Ising model on the hyperkagome lattice, with J₁, J₂, W and h

The infinite hyperkagome lattice has sites (1,−1,−1), (2,0,−1), (−1,1,−1), (1,0,0), (0,1,0), (−1,2,0), (−1,−1,1), (0,0,1), (2,2,1), (0,−1,2), (2,1,2), (1,2,2), repeated with periods (4,0,0), (0,4,0) and (0,0,4), with metric R² = x² + y² + z². Each site has a spin σ = ±1, and H = Σ J σᵢσⱼ + Σ W σᵢσⱼσₖ − Σ h σᵢ, counting each pair once, with couplings labelled by symmetry class. W acts on every image of the triangle (2,0,−1), (1,0,0), (0,1,0) (2 per site).

class | R² | example | pairs per site
1 | 2 | (1,0,0) to (0,1,0) | 2
2 | 6 | (2,0,−1) to (0,1,0) | 2

Bound the ground-state energy per site, E₀, for (J₁, J₂, W, h) = (5, 4, −1, 10), (5, −2, −1, 2) and (5, 1, 1, 7).

With spatial averages M = ⟨σ⟩, C = ⟨σᵢσⱼ⟩ and T = ⟨σᵢσⱼσₖ⟩, the energy per site is E = 2J₁C₁ + 2J₂C₂ + 2WT − hM. An inequality that holds in every state of a small cluster can be averaged over all the cluster's symmetry images. That makes it a linear constraint on these moments in any configuration, periodic or not. Below, a, b, c, … are the values on a cluster's sites, in order, and brackets give the classes of their pairs. Each step adds a constraint that the last optimum violates, and minimizes E again. The steps were picked from a wider search, with the final certificate known.

For (5, 4, −1, 10), E = −10M + 10C₁ + 8C₂ − 2T. Term by term, E ≥ −30 at the moments (M, C₁, C₂, T) = (1, −1, −1, 1).
On the pair a (2,0,−1), b (0,1,0) [in class 2], L₁ = ⟨(1−a)(1−b)⟩ = 1 − 2M + C₂ ≥ 0. It was −2 at the last optimum; now linear programming gives E ≥ −20 at (0, −1, −1, 1).
On the equilateral triangle a (1,0,0), b (0,1,0), c (0,0,1) [all pairs in class 1], ⟨(a+b+c)²⟩ = 3 + 6C₁ ≥ 1, as the sum is odd, so L₂ = 1 + 3C₁ ≥ 0. It was −2; now E ≥ −40/3 at (0, −1/3, −1, 1).
On (2,0,−1), (1,0,0), (0,1,0) [ab, bc in class 1; ac in 2], (a+b+c)² ≥ 1 gives L₃ = 1 + 2C₁ + C₂ ≥ 0. It was −2/3; now E ≥ −34/3 at (1/3, −1/3, −1/3, 1).
On (2,0,−1), (1,0,0), (0,1,0) [ab, bc in 1; ac in 2; abc in T], L₄ = ⟨(1−a)(1−b)(1−c)⟩ = 1 − 3M + 2C₁ + C₂ − T ≥ 0. It was −2; now E ≥ −8 at (0, 0, −1, 0).
The certificate is E + 8 = 2L₁ + 3L₃ + 2L₄ + (1 + C₂), in which no term is negative. From above, a search of periodic cells suggests σ = −1 only at (0,1,0), (3,2,0), (1,2,2), (0,3,2), (3,1,3), (1,3,3), with periods (4,0,0), (0,4,0), (0,0,4) (12-site cell). Per cell 12 of 24 and 24 of 24 pairs are antiparallel, which matches the optimum, so E₀ = −8.
Relative to the ordering energy (a uniformly random configuration’s energy minus this one’s), 8, the gap went 275%, 150%, 67%, 42%, 0, and dropping one constraint reopens it to 17% (L₁), 25% (L₃) or 42% (L₄). For general couplings the multipliers are (6W + h)/2 on L₁, J₁ + 2W on L₃, −2W on L₄ and (4J₂ − 2J₁ − 6W − h)/2 on (1 + C₂). Varying h alone, the proof holds for 6 ≤ h ≤ 12.

For (5, −2, −1, 2), E = −2M + 10C₁ − 4C₂ − 2T. With L₁ to L₄, E ≥ −86/9 at (1/9, −1/3, 1, 1).
On (2,0,−1), (1,0,0), (0,1,0) [ac in class 2; abc in T], ⟨(1−a)(1+b)(1+c) + (1+a)(1+b)(1−c)⟩ = 2 + 2M − 2C₂ − 2T, so L₅ = 1 + M − C₂ − T ≥ 0. It was −8/9; now E ≥ −26/3 at (1/3, −1/3, 1, 1/3).
The certificate is E + 26/3 = (8/3)L₂ + L₄ + L₅ + 4(1 − C₂). Take σ = −1 only where 2x + y ≡ 2, 3 mod 4 (12-site cell). Per cell 16 of 24 and 0 of 24 pairs are antiparallel, which matches the optimum, so E₀ = −26/3.
Relative to the ordering energy, 26/3, the gap went 10%, 0, and dropping one constraint reopens it to 62% (L₂), 31% (L₄) or 10% (L₅). As M = 1/3 + (1/6)L₂ − (1/4)L₄ + (1/4)L₅ − (1/2)(1 − C₂), any configuration within ε of E₀ has 1/3 − (1/4)ε ≤ M ≤ 1/3 + (1/4)ε.

For (5, 1, 1, 7), E = −7M + 10C₁ + 2C₂ + 2T. With L₁ to L₅, E ≥ −79/9 at (7/9, −1/3, 1, −1).
On (1,0,0), (0,1,0) [in class 1], L₆ = ⟨(1−a)(1−b)⟩ = 1 − 2M + C₁ ≥ 0. It was −8/9; now E ≥ −25/3 at (1/3, −1/3, −1/3, −1).
On a (2,1,−2), b (1,−1,−1), c (2,0,−1), d (3,1,−1), e (1,0,0), f (0,1,0), g (4,1,0), k (3,2,0), l (0,0,1), m (2,2,1), o (3,3,1), p (2,1,2), r (1,2,2), add these lines, whose means follow the arrows:
  −(b + o) − 3(c + e + k + m) − 4(l + r) → −22M
  4(el + mr) + 3(ce + km) + 2(be + cd + dk + ef + fl + mo + mp + pr) + ac + ad + bc + dg + gk + ko → 36C₁
  2(bl + cf + kp + or) + ak + cg + de + dm − (ab + go) → 10C₂
  4lr − 2(ep + fm) → 0, in a further class 2″, with R² = 6
  4em − 2(fr + lp) → 0, in a further class 2‴, with R² = 6
  5(cde + dkm) + 3(abc + adk + cdg + gko) + 2(bel + cef + kmp + mor) → 30T
Over 2¹³ states the least sum is −42, so L₇ = 21 − 11M + 18C₁ + 5C₂ + 15T ≥ 0. It was −16/3; now E ≥ −109/15 at (1/3, −1/3, −1/15, −11/15).
The certificate is E + 109/15 = (7/6)L₂ + L₄ + (9/10)L₆ + (1/5)L₇. Take σ = −1 only where 2x + 3y − z ≡ 0, 1, 3 mod 8 (24-site cell). Per cell 32 of 48 and 24 of 48 pairs are antiparallel, and the moments are (1/3, −1/3, 0, −2/3), so −109/15 ≤ E₀ ≤ −7. The gap, (1/5)·(4/3) = 4/15, comes from L₇ = 4/3. The search did not close it.
Relative to the ordering energy, 7, the gap went 25%, 19%, 3.8%, and dropping one constraint widens it to 30% (L₂), 8.9% (L₄), 14% (L₆) or 19% (L₇). The simpler choice of σ = −1 only where 2x + y ≡ 2, 3 mod 4 (12-site cell) has moments (1/3, −1/3, 1, 1/3), so the certificate's nonzero term is L₇ = 64/3, and it lies (1/5)·(64/3) = 64/15 above the lower bound.

The searches whose results were kept took 0.9 s.